Lower bounds from spin-reflection positivity for a 12-site piece of the triangular lattice in the attractive Hubbard model

The sites, with one orbital each, lie on a triangular grid:

   1   2   3   4
 5   6       7   8   9
          10  11  12

The 19 nearest-neighbour bonds are 1–2–3–4, 5–6, 7–8–9, 10–11–12, 1–5, 1–6, 2–6, 3–7, 4–7, 4–8, 7–10, 7–11, 8–11, 8–12 and 9–12. The Hamiltonian is H = −t Σ hᵢⱼ + U Σ nᵢ↑nᵢ↓, where hᵢⱼ = Σσ (c†ᵢσ cⱼσ + h.c.) hops along a bond. Here t = 1 and U = −3, so energies are in units of t.

E(N) is the lowest energy of this finite lattice model with N electrons. We certify E(12) and its even neighbours.

Bounds are rounded outwards (lower ones down, upper ones up), unless marked ≈. Differences and percentages come from the printed numbers.

Every multiplet of 12 electrons has a state with six of each spin. Its amplitudes form a 924×924 matrix W, indexed by the up and down occupations a and b. H acts as L(W) = TW + WT + D∘W, where T is the one-body operator for six spinless fermions, ∘ multiplies entries and D(a, b) = −3a·b. So D is minus a Gram matrix.

Replacing a Hermitian W by |W| can't raise that term and changes no other, so some lowest state has W₀ ⪰ 0 (Lieb). If W ≻ 0 and L(W) ⪰ eW, then E(12) tr(W₀W) = tr(W₀L(W)) ≥ e tr(W₀W). This matrix form of Barta's bound needs only 924×924 factorizations for 853,776 amplitudes. The one-electron levels are −3.628, −2.644, −1.659, −1.006, −0.224, 0.561, 0.741, 1, 1.281, 1.590, 1.841 and 2.147. W = 1 has L(W) = 2T − 18, so the lowest six give e ≈ 2×(−8.600) − 18 = −35.200. The best determinant found gives −27.53268 and a converged Lanczos vector −28.59070. Errors below are measured from the latter, as shares of the correlation energy between the two, 1.05802.

The matrix exp(−βT) is a number-projected BCS state, and multiplying its entries by exp(−gD), a Gutzwiller factor, keeps it positive. With tr W² = 1 and δ = 10⁻⁷ added to the diagonal, the largest e and the Rayleigh quotient bracket E(12) (a dash is below −100):

β | g = 0 | g = 0.05 | g = 0.1 | g = 0.2 | g = 0.3
0.3 | [−30.5, −26.0] | [−30.9, −25.5] | [−31.3, −24.8] | [−32.0, −23.5] | [−32.7, −22.3]
0.5 | [−44, −27.4] | [−29.7, −27.2] | [−30.1, −26.9] | [−30.9, −25.7] | [−31.6, −24.3]
0.7 | [–, −27.72] | [−36.1, −27.87] | [−29.40, −27.76] | [−30.2, −26.9] | [−31.0, −25.5]
1.5 | [–, −27.3] | [−68, −27.94] | [−37.6, −28.28] | [−30.3, −28.17] | [−30.2, −27.2]
3 | [–, −27.0] | [−79, −27.71] | [−55, −28.15] | [−50, −28.26] | [−46, −27.5]
10 | [–, −26.9] | [–, −27.64] | [–, −28.08] | [–, −28.23] | [–, −27.5]

The best lower bound here, at β = 0.7 and g = 0.1, errs by 76%, and the best upper bound, at β = 1.5 and g = 0.1, by 29%. The latter state's own lower bound is worse than that of W = 1. Lanczos vectors grown from W = 1 needn't be positive, so δ is tuned for their lower bounds.

steps | least eigenvalue of W | δ | E(12) ≥ | error | E(12) ≤ | error
4 | −0.02 | 0.03 | −30.79 | 208% | −26.807 | 169%
8 | −0.009 | 0.03 | −29.88 | 122% | −28.265 | 31%
12 | −0.01 | 0.1 | −31.73 | 297% | −28.495 | 9.0%
16 | −0.004 | 0.03 | −31.99 | 321% | −28.555 | 3.4%
24 | −0.002 | 0.01 | −32.34 | 354% | −28.5870 | 0.35%
32 | −10⁻⁴ | 0.001 | −30.15 | 147% | −28.59063 | 0.0066%

After 113 Lanczos steps, W's eigenvalues begin 0.829, 0.249, 0.213, 0.196 and 0.154, and three of the 924 are below 10⁻⁷. With δ = 10⁻⁹ it proves −28.59072 ≤ E(12) ≤ −28.59070, in 11 s. Other sectors go the same way.

N | size of W | free electrons | E(N) ≥ | E(N) ≤ | E(N) − E(N − 2)
6 | 220 | −15.862 | −19.1958 | −19.1957 | –
8 | 495 | −17.874 | −23.2412 | −23.2411 | [−4.0455, −4.0453]
10 | 792 | −18.322 | −26.3370 | −26.3369 | [−3.0959, −3.0957]
12 | 924 | −17.200 | −28.5908 | −28.5907 | [−2.2539, −2.2537]
14 | 792 | −15.718 | −30.5554 | −30.5553 | [−1.9647, −1.9645]
16 | 495 | −13.718 | −32.1526 | −32.1525 | [−1.5973, −1.5971]

So at N = 12 the next pair costs 0.2890 to 0.2894 more than the last, against 0.360 for free electrons.